A one-dimensional complex ABC with contact forces

The real line holds one particle A of mass 1 and charge −1, one particle B of mass 4 and charge 1 and one particle C of mass 2 and charge −1. H = Σpᵢ²/2mᵢ + Σgᵢⱼδ(xᵢ − xⱼ) over three pairs (ħ = 1), with the charges' products g(AB) = −1, g(AC) = 1 and g(BC) = −1. Is ABC stable, and where is the bottom E of its spectrum?

Decimal bounds, including those on the margin of stability, are rounded outwards (lower ones down, upper ones up). Percentages come from the printed bounds.

A pair of reduced mass μ has the cusp exp(−κ|x|), with κ = −μg: κ(AB) = 1 × 4/5 = 4/5, κ(AC) = −1 × 2/3 = −2/3 and κ(BC) = 1 × 4/3 = 4/3. So AB is bound at −½ × 4/5 × 1 = −2/5 and BC is bound at −½ × 4/3 × 1 = −2/3.

Hall–Post: the internal kinetic energy is the sum of the pairs' relative ones with weights (mᵢ + mⱼ)/7, and each weight divides that pair's energy. Dropping the AC repulsion leaves E ≥ −(2/5)/(5/7) − (2/3)/(6/7) = −301/225 ≥ −1.3378.

Barta: E is at least the least Hψ/ψ of any positive ψ. The product ψ of the three cusps cancels every δ, and decays in each gap at the rate a = Σκ of the pairs spanning it. With vᵢ = −∂ᵢ ln ψ/mᵢ, the three orderings up to reflection have
ordering | a | v | Hψ/ψ = −Σ½mv² | probability
ABC | 2/15, 2/3 | −2/15, −2/15, 1/3 | −2/225 − 8/225 − 1/9 = −7/45 | 8/11
ACB | 2/15, 32/15 | −2/15, −1, 8/15 | −2/225 − 1 − 128/225 = −71/45 | 5/22
BAC | 32/15, 2/3 | −8/15, 22/15, 1/3 | −128/225 − 242/225 − 1/9 = −79/45 | 1/22
The least value, in BAC, proves E ≥ −79/45 ≥ −1.7556. The probabilities go as 1/Πa, and averaging gives E ≤ −91/165 ≤ −0.5515.

The v need not be a gradient. Squaring ∂ᵢ + mᵢvᵢ proves E ≥ −max Σ½mv² whenever the separation speeds of two neighbours, before and after their exchange, add up to at least −2g: 2 for AB, −2 for AC and 2 for BC. The optimum rounds to this, with v reversed and negated in mirror images.
ordering | v | Σ½mv²
ABC | −0.73, −0.17, 0.71 | 0.82835
ACB | −0.01, −0.75, 0.37 | 0.83635
BAC | −0.29, 1.15, 0 | 0.82945
In ABC, for instance, AB has 0.56 + 1.44 = 2 with BAC and BC has 0.88 + 1.12 = 2 with ACB. Hence E ≥ −0.83635.

For an upper bound, let the rate in a gap depend freely on the two groups that it separates: a = 0.34 for A–BC, 1.8 for B–AC and 1.1 for C–AB.
ordering | probability | v | Σ½mv² | contacts Σga
ABC | 0.5556 | −0.34, −0.19, 0.55 | 0.4325 | −0.34 − 1.1 = −1.44
ACB | 0.3395 | −0.34, −0.73, 0.45 | 0.9957 | 0.34 − 1.8 = −1.46
BAC | 0.1049 | −0.45, 0.7, 0.55 | 0.9525 | −1.8 + 1.1 = −0.7
The unrounded entries give E ≤ −0.6908, and sums of 3, 8 and 24 such functions give −0.7093, −0.7261 and −0.7282 (0.56 s).

Against E ≤ −0.7282, relative gaps are 84% for Hall–Post, 141% for Barta and 14% for the unrounded v, whose bound is −0.8316 (7 ms). Dropping the AC repulsion lowers that to −1.084. Uncertified, the optimum's multipliers (and the trial state) give probability 0.386 (0.511) to ABC, 0.369 (0.368) to ACB and 0.245 (0.121) to BAC, while ⟨δ⟩ is 0.56 (0.42) for AB, under 0.01 (0.18) for AC and 1.10 (1.21) for BC.

Thresholds are −2/3 for A + BC, −2/5 for C + AB and 0 for B + AC. So ABC is stable, by at least 0.0615 and at most 0.1650, against A + BC.